A lower bound worked in full for HPS⁺, (3e, 3o)

The model geometry is Cs, with these bond lengths in Å: P–S 1.92; P–H 1.45. Angle: H–P–S 98°. H is the Coulomb Hamiltonian of 3 electrons in the 3 natural orbitals of a ²A′ CASSCF/cc-pVDZ solution, with 14 inner orbitals (11 a′, 3 a″) kept full.

Orbitals (Cs labels; main atomic weights):
1 (a′): on P; P 3s 53%, P 3p 39%
2 (a′): S 3p
3 (a″): π*(P–S); P 3p 62%, S 3p 15%, non-valence 23%

With E_pq = Σ_σ a†_pσ a_qσ, and leaving out the constant energy of the nuclei and inner orbitals, H = Σ h_pq E_pq + ½ Σ (pq|rs)(E_pq E_rs − δ_qr E_ps). The integrals below, rounded to whole millihartrees (mEh), define this finite model, whose lower bounds say nothing about the continuum. Those not related to them by permutation symmetry are zero.
h₁₁ = −1532, h₂₂ = −1176, h₃₃ = −1168, h₁₂ = 8
(11|11) = 499, (22|22) = 451, (33|33) = 486, (11|22) = 251, (11|33) = 468, (22|33) = 258
(12|12) = 25, (13|13) = 105, (23|23) = 8
(11|12) = −54, (12|22) = 44, (12|33) = −45, (13|23) = −22

Enclose its lowest doublet energy E by a trial state and a certificate short enough to check.

Energy bounds are rounded outwards (lower ones down, upper ones up), and floors on eigenvalues and the certificate's constant are rounded down. Gaps come from the printed energies.

The determinant Φ with occupations |210⟩ has E₀ = 2h₁₁ + h₂₂ + (11|11) + 2(11|22) − (12|12) = −3264. These orthogonal functions have its spin:
E₃₁²Φ/2, with coupling to Φ (13|13) = 105, lies −2h₁₁ + 2h₃₃ − (11|11) + (33|33) − 2(11|22) + 2(22|33) + (12|12) − (23|23) = 746 above it
E₃₁E₃₂Φ, with coupling to Φ (13|23) = −22, lies −h₁₁ − h₂₂ + 2h₃₃ − (11|11) + (33|33) − 2(11|22) + 2(11|33) + (12|12) − (13|13) = 713 above it
On Φ and these, H − E₀ has the lower triangle [0; 105, 746; −22, 60, 713]. The coefficients 1, −0.14, 0.04 give E ≤ −3264 − 16.0696/1.0212 ≤ −3279.73. Full CI, which is numerically exact, gives E ≤ −3279.745, so the correlation energy E₀ − E is 15.745 mEh.

On 3 electrons, H is a sum over pairs of K = (h + h′)/2 + v, where h and h′ act on the pair's two electrons and v is their repulsion. A doublet has on average 1.5 singlet and 1.5 triplet pairs. Each costs at least K's lowest eigenvalue for its spin (the D condition). The normalized pair 11 has 2×(−1532)/2 + 499 = −1033.0, and 12 has (−1532 − 1176)/2 + 251 ± 25. Here are K's blocks, as rounded lower triangles, each with a floor on its eigenvalues that was proved by exact elimination.
Singlet 11, 12, 22, 33: [−1033.0; −70.7, −1078.0; 25.0, 67.9, −725.0; 105.0, −31.1, 8.0, −682.0] ≥ −1144.2
Singlet 13, 23: [−777.0; −63.0, −906.0] ≥ −931.7
Triplet 12: −1128.0
Triplet 13, 23: [−987.0; −19.0, −922.0] ≥ −992.2
So E ≥ −1.5×1144.2 − 1.5×1128.0 = −3408.3, a gap of 816% of the correlation energy.

Holes give the Q condition. The full shell has the Fock elements F₁₁ = −1532 + 499 + 2×251 − 25 + 2×468 − 105 = 275, F₂₂ = −1176 + 451 + 2×251 − 25 + 2×258 − 8 = 260, F₃₃ = −1168 + 486 + 2×468 − 105 + 2×258 − 8 = 657 and F₁₂ = −70, and the energy tr(h + F) = −2684. Its 3 holes have −F for h and the same repulsion, and form 1.5 singlet and 1.5 triplet pairs.
Singlet 11, 12, 22, 33: [224.0; −26.9, 8.5; 25.0, 111.7, 191.0; 105.0, −31.1, 8.0, −171.0] ≥ −200.6
Singlet 13, 23: [107.0; −32.0, −192.5] ≥ −195.9
Triplet 12: −41.5
Triplet 13, 23: [−103.0; 12.0, −208.5] ≥ −209.9
So E ≥ −2684 − 1.5×200.6 − 1.5×209.9 ≥ −3299.8, a gap of 127%.

Subtracting squares first does better. Let γ_pq = ⟨E_pq⟩ and Γ_pq,rs = Σ_στ ⟨a†_pσ a†_qτ a_sτ a_rσ⟩ = Γ_qp,sr = Γ_rs,pq in a real state, so that ⟨H⟩ = Σ h_pq γ_pq + ½ Σ (pr|qs) Γ_pq,rs. ‖B‖² is ⟨B†B⟩ summed over any spin components, P†_pq = a†_p↑a†_q↓ + a†_q↑a†_p↓ (one term if p = q), and T†_pq creates a normalized triplet pair.
s₁ = ‖P†₂₂ + 0.29P†₁₂‖² = 1.1682 − 0.0841γ₁₁ − 1.0841γ₂₂ − 0.58γ₁₂ + 0.0841Γ₁₂,₁₂ + 0.0841Γ₁₂,₂₁ + 0.5Γ₂₂,₂₂ + 0.58Γ₁₂,₂₂
s₂ = ‖T†₁₃‖² = 3 − 1.5γ₁₁ − 1.5γ₃₃ + 0.5Γ₁₃,₁₃ − 0.5Γ₁₃,₃₁
s₃ = ‖E₁₃ + 0.14E₃₁ − 0.05E₃₂‖² = 0.0196γ₁₁ + 0.0025γ₂₂ + γ₃₃ − 0.014γ₁₂ + 1.0196Γ₁₃,₃₁ + 0.0025Γ₂₃,₃₂ + 0.28Γ₁₁,₃₃ − 0.1Γ₁₂,₃₃ − 0.014Γ₁₃,₃₂
s₄ = ‖P†₁₁ − 0.18P†₁₂ + 0.15P†₃₃‖² = 1.0873 − 1.0324γ₁₁ − 0.0324γ₂₂ − 0.0225γ₃₃ + 0.36γ₁₂ + 0.5Γ₁₁,₁₁ + 0.0324Γ₁₂,₁₂ + 0.0324Γ₁₂,₂₁ + 0.01125Γ₃₃,₃₃ − 0.36Γ₁₁,₁₂ + 0.15Γ₁₁,₃₃ − 0.054Γ₁₂,₃₃
s₅ = ‖P†₁₁ + 0.61P†₂₂ + 0.14P†₃₃‖² = 1.3917 − γ₁₁ − 0.3721γ₂₂ − 0.0196γ₃₃ + 0.5Γ₁₁,₁₁ + 0.18605Γ₂₂,₂₂ + 0.0098Γ₃₃,₃₃ + 0.61Γ₁₁,₂₂ + 0.14Γ₁₁,₃₃ + 0.0854Γ₂₂,₃₃

In ⟨H⟩ − 197.4s₁ − 195.8s₂ − 135.7s₃ − 217.1s₄ − 40s₅, these coefficients change:
constant: −1.1682×197.4 − 3×195.8 − 1.0873×217.1 − 1.3917×40 ≥ −1109.73
γ₁₁: −1532 + 0.0841×197.4 + 1.5×195.8 − 0.0196×135.7 + 1.0324×217.1 + 40 ≈ −960.22
γ₂₂: −1176 + 1.0841×197.4 − 0.0025×135.7 + 0.0324×217.1 + 0.3721×40 ≈ −940.42
γ₃₃: −1168 + 1.5×195.8 − 135.7 + 0.0225×217.1 + 0.0196×40 ≈ −1004.33
γ₁₂: 16 + 0.58×197.4 + 0.014×135.7 − 0.36×217.1 ≈ 54.24
Γ₁₁,₁₁: 249.5 − 0.5×217.1 − 0.5×40 = 120.95
Γ₁₂,₁₂: 251 − 0.0841×197.4 − 0.0324×217.1 ≈ 227.36
Γ₁₂,₂₁: 25 − 0.0841×197.4 − 0.0324×217.1 ≈ 1.36
Γ₁₃,₁₃: 468 − 0.5×195.8 = 370.1
Γ₁₃,₃₁: 105 + 0.5×195.8 − 1.0196×135.7 ≈ 64.54
Γ₂₂,₂₂: 225.5 − 0.5×197.4 − 0.18605×40 ≈ 119.36
Γ₂₃,₃₂: 8 − 0.0025×135.7 ≈ 7.66
Γ₃₃,₃₃: 243 − 0.01125×217.1 − 0.0098×40 ≈ 240.17
Γ₁₁,₁₂: −108 + 0.36×217.1 ≈ −29.84
Γ₁₁,₂₂: 25 − 0.61×40 = 0.6
Γ₁₁,₃₃: 105 − 0.28×135.7 − 0.15×217.1 − 0.14×40 ≈ 28.84
Γ₁₂,₂₂: 88 − 0.58×197.4 ≈ −26.49
Γ₁₂,₃₃: −44 + 0.1×135.7 + 0.054×217.1 ≈ −18.71
Γ₁₃,₃₂: −44 + 0.014×135.7 ≈ −42.1
Γ₂₂,₃₃: 8 − 0.0854×40 ≈ 4.58
Sharing each, unrounded, among its equal moments gives new integrals, and a new K.
Singlet 11, 12, 22, 33: [−718.32; −1.93, −721.59; 0.60, 0.44, −701.70; 28.84, −13.23, 4.58, −524.00] ≥ −722.52
Singlet 13, 23: [−547.64; −52.49, −706.71] ≥ −722.48
Triplet 12: at least −724.33
Triplet 13, 23: [−676.72; −10.39, −722.04] ≥ −724.31
So E ≥ −1109.73 − 1.5×722.52 − 1.5×724.33 ≥ −3280.01, a gap of 1.7%, and with the short trial state −3280.01 ≤ E ≤ −3279.73.

What each square buys, with the weights optimized afresh each time:
square | E ≥ with those up to it | E ≥ with all but it
s₁ | −3333.1 | −3320.7
s₂ | −3320.8 | −3324.4
s₃ | −3293.4 | −3290.0
s₄ | −3286.9 | −3287.8
s₅ | −3280.0 | −3286.9

A semidefinite program over all squares of aa, a†a† and a†a (DQG) certifies −3279.842 (a gap of 0.62%, in 0.01 s). Adding T1 and T2′, the sums of two squares of cubic operators whose three-electron terms cancel, gives −3279.746 (exact but for rounding).